Bounds along a uniform stretch of H₆⁴⁺ (centred pentagon)

Two electrons move in the continuum around fixed nuclei: H(2), H(3), H(4), H(5) and H(6) go round a regular pentagon, at a distance R from H(1) at its centre. In atomic units Ĥ = h₁ + h₂ + 1/r₁₂ + 11.8819…/R, with h = −∇²/2 − 1/r_H(1) − 1/r_H(2) − 1/r_H(3) − 1/r_H(4) − 1/r_H(5) − 1/r_H(6), and the last term of Ĥ is the Coulomb energy among the centres. A third electron is also added, with its own h and repulsions. The point group is D5h, with H(1) at (0, 0, 0)R and H(2) at (1.00, 0, 0)R and the others placed by symmetry. Enclose the lowest singlet, triplet, doublet and quartet at R = 1.25, 2 and 3, and the two-electron levels between those sizes.

Bounds are rounded outwards (lower ones down, upper ones up), with a²L rounded down and the tangents' coefficients up. Gaps come from the printed numbers.

Certified lower bounds on the lowest few levels of h are:

R | 1a₁′ | 1e₁′ | 2a₁′ | 1e₂′ | 1a₂″
1.25 | −4.271 | −3.144 | −2.226 | −2.134 | −2.452
2 | −2.9931 | −2.3977 | −1.9570 | −1.9135 | −1.8800
3 | −2.1876 | −1.8301 | −1.6710 | −1.6209 | −1.4478

The electrons' repulsion is positive, so filling those levels gives a lower bound, called bare. Bazley's bound restores part of the repulsion, by the Cauchy–Schwarz inequality 1/r₁₂ ≥ (Q r₁₂ Q)⁻¹ on a set Q of orbital pairs. Correlated Gaussians give the upper bound. If that lies below Bazley's bound ρ on the next level of the same symmetry (or a later one, if several are treated together), their residual, weighted by the inverse kinetic energy, gives a third lower bound (Temple and Lehmann). The lowest singlet has no node and so is totally symmetric, while for other spins the lower bounds are taken over every symmetry and Gaussians are tried in the likeliest. The leading configurations' weights are uncertified. These first tables omit the Coulomb energy among the centres, and give in brackets the gap to the upper bound as a share of the trial function's mean electron repulsion W.

R | lowest singlet found | W | bare | Bazley | ρ | best enclosure
1.25 | ¹A₁′ (1a₁′)² 97% | 0.783 | −8.542 | −7.716 (4.3%) | −5.886 | [−7.68198023, −7.68197129] (0.0011%)
2 | ¹A₁′ (1a₁′)² 93%, 1a₁′ 2a₁′ 4% | 0.544 | −5.9862 | −5.3859 (3.8%) | −4.451 | [−5.3652780, −5.3652640] (0.0026%)
3 | ¹A₁′ (1a₁′)² 84%, 1a₁′ 2a₁′ 12% | 0.392 | −4.3752 | −3.9049 (3.1%) | −3.44 | [−3.8926518, −3.8926109] (0.010%)

R | lowest triplet found | W | bare | Bazley | ρ | best enclosure
1.25 | ³E₁′ 1a₁′ 1e₁′ 99% | 0.546 | −7.415 | −6.856 (1.7%) | −5.432 | [−6.8468420, −6.8467996] (0.0078%)
2 | ³E₁′ 1a₁′ 1e₁′ 98% | 0.389 | −5.3908 | −4.9878 (1.4%) | −3.999 | [−4.9822175, −4.9821730] (0.011%)
3 | ³E₁′ 1a₁′ 1e₁′ 96% | 0.285 | −4.0177 | −3.7163 (1.4%) | −3.246 | [−3.712538, −3.712434] (0.036%)

R | lowest doublet found | W | bare | Bazley | ρ | best enclosure
1.25 | ²E₁′ | 1.895 | −11.686 | −9.668 (3.1%) | −8.606 | [−9.6309, −9.6094] (1.1%)
2 | ²E₁′ | 1.319 | −8.3839 | −6.937 (2.7%) | −6.326 | [−6.937, −6.9013] (2.7%)
3 | ²E₁′ | 0.924 | −6.2053 | −5.131 (2.0%) | −4.803 | [−5.131, −5.1126] (2.0%)

R | lowest quartet found | W | bare | Bazley | ρ | best enclosure
1.25 | ⁴A₂′ | 1.567 | −10.559 | −8.923 (1.3%) | −7.746 | [−8.90576, −8.90250] (0.21%)
2 | ⁴A₂′ | 1.112 | −7.7885 | −6.617 (1.2%) | −5.928 | [−6.60864, −6.60344] (0.47%)
3 | ⁴A₂′ | 0.794 | −5.8478 | −4.993 (1.1%) | −4.603 | [−4.993, −4.9842] (1.1%)

R | triplet − singlet with Bazley's bounds | with the best
1.25 | [0.82597129, 0.8692004] | [0.83512929, 0.83518063]
2 | [0.3774640, 0.4037270] | [0.3830465, 0.3831050]
3 | [0.1763109, 0.192466] | [0.1800729, 0.1802178]

Scaling lengths by R turns R²Ĥ into a kinetic energy plus R times a fixed potential, so for the total energy R²E is concave. At each size a, adding the centres' unrounded energy gives totals L ≤ E ≤ U. Chords of a²L bound R²E from below, and the trial function, of kinetic energy T, gives the tangent a²T + a(U − T)R from above. U is raised by 0.0001, which covers the rounding of T for R ≥ a/2.

a | singlet [L, U] | T | a²L | tangent | halfway to the next size
1.25 | [1.8235, 1.8237] | 1.9953 | 2.8492 | 3.1177 − 0.2145R | E(1.625) ∈ [0.975, 1.040]
2 | [0.5756, 0.5758] | 1.1646 | 2.3024 | 4.6584 − 1.1776R | E(2.5) ∈ [0.233, 0.274]
3 | [0.0679, 0.0682] | 0.7992 | 0.6111 | 7.1928 − 2.1930R | —

a | triplet [L, U] | T | a²L | tangent | halfway to the next size
1.25 | [2.6586, 2.6589] | 2.4748 | 4.1540 | 3.8669 + 0.2302R | E(1.625) ∈ [1.512, 1.593]
2 | [0.9587, 0.9589] | 1.4501 | 3.8348 | 5.8004 − 0.9824R | E(2.5) ∈ [0.485, 0.535]
3 | [0.2480, 0.2484] | 0.9852 | 2.2320 | 8.8668 − 2.2104R | —